The Neumann gap of a polyomino of 17 squares

· · · · A · ·
· · B C D E ·
F G H I J K L
· M N · O P ·
· Q · · · · ·

With ∂ψ/∂n = 0 on the boundary of these 17 unit squares, the continuum −∇² has λ₁ = 0. Bound λ₂. Where is its eigenfunction steepest?

Bounds are rounded outwards (lower ones down, upper ones up). Widths come from the printed bounds.

Let m be the mean of ψ on a square. Over adjacent pairs, Σ(m − m′)² ≤ ∫|∇ψ|², and the variance within the squares is at most ∫|∇ψ|²/π². Adding the variances between and within them gives 1/λ₂ ≤ 1/a + 1/π², where a is the gap of the squares' graph Laplacian.

Dropping BH, DJ, EK, MN and OP leaves a tree. Join every pair of squares by its path. By Cauchy–Schwarz, 17/a is at most the largest total length of the paths through one link.

link | smaller side | sizes | each side's summed distances to it | total length
HI | FGHMNQ | 6, 11 | 9, 22 | 6×11 + 11×9 + 6×22 = 297
CI | ABCDE | 5, 12 | 6, 26 | 5×12 + 12×6 + 5×26 = 262
IJ | JKLOP | 5, 12 | 6, 26 | 5×12 + 12×6 + 5×26 = 262
GH | FGMQ | 4, 13 | 4, 34 | 4×13 + 13×4 + 4×34 = 240
CD | ADE | 3, 14 | 2, 39 | 3×14 + 14×2 + 3×39 = 187
JK | KLP | 3, 14 | 2, 39 | 3×14 + 14×2 + 3×39 = 187
GM | MQ | 2, 15 | 1, 48 | 2×15 + 15×1 + 2×48 = 141
MQ | Q | 1, 16 | 0, 63 | 16 + 63 = 79
AD | A | 1, 16 | 0, 54 | 16 + 54 = 70
DE | E | 1, 16 | 0, 54 | 16 + 54 = 70
KL | L | 1, 16 | 0, 54 | 16 + 54 = 70
KP | P | 1, 16 | 0, 54 | 16 + 54 = 70
FG | F | 1, 16 | 0, 50 | 16 + 50 = 66
BC | B | 1, 16 | 0, 43 | 16 + 43 = 59
JO | O | 1, 16 | 0, 43 | 16 + 43 = 59
HN | N | 1, 16 | 0, 41 | 16 + 41 = 57

So a ≥ 17/297 and λ₂ ≥ 0.0569. The full Laplacian has the diagonal (1, 2, 3, 4, 2, 1, 3, 4, 3, 4, 4, 1, 3, 2, 2, 2, 1). With 0.152 taken off it, the pivots are 0.848, 1.85, 2.31, 2.24, 1.40, 0.848, 1.67, 2.55, 1.65, 2.18, 2.13, 0.378, 1.96, −0.094, 6.31, 3.36, 0.0010. Only N's is negative, so a > 0.152 and λ₂ ≥ 0.149. From above, try a bilinear ψ with these corner values:

  ·   ·   ·   · −12 −11   ·   ·
  ·   ·   5   2  −8 −13 −15   ·
 23  21  12   3  −6 −14 −17 −19
 23  21  17   9  −9 −15 −18 −19
  ·  23  20  17 −15 −16 −17   ·
  ·  24  24   ·   ·   ·   ·   ·

Summed from A to Q, ∫|∇ψ|² = (66 + 348 + 556 + 264 + 52 + 24 + 316 + 616 + 1188 + 322 + 60 + 16 + 112 + 388 + 172 + 28 + 60)/6 = 2294/3, ∫ψ² = (4380 + 1254 + 460 + 3912 + 7858 + 17436 + 11494 + 4090 + 594 + 4516 + 9246 + 11998 + 14818 + 9118 + 6886 + 9814 + 18660)/36 = 68267/18 and ∫ψ = −1/4. Without its mean, ψ gives λ₂ ≤ 0.202. On triangles of diameter h, Crouzeix–Raviart elements with Liu's correction, and conforming linear ones, give these lower and upper bounds:

h | edges | lower | upper | width/upper | time
1 | 115 | 0.162 | 0.205 | 21% | 10 ms
1/2 | 434 | 0.173 | 0.190 | 8.9% | 20 ms
1/4 | 1684 | 0.1784 | 0.1848 | 3.5% | 50 ms
1/8 | 6632 | 0.1802 | 0.1828 | 1.4% | 0.3 s (also bounding λ₃ to λ₆)

As the last mesh also gives λ₃ ≥ 0.689, the level is simple. An accurate trial state spends these percentages of its kinetic energy in each square, uncertified:

 ·  ·  ·  ·  1  ·  ·
 ·  ·  7 11  6  1  ·
 1  7 18 22  8  2  1
 ·  3  7  ·  3  1  ·
 ·  1  ·  ·  ·  ·  ·

C, H and I take 51% of it, on 18% of the area.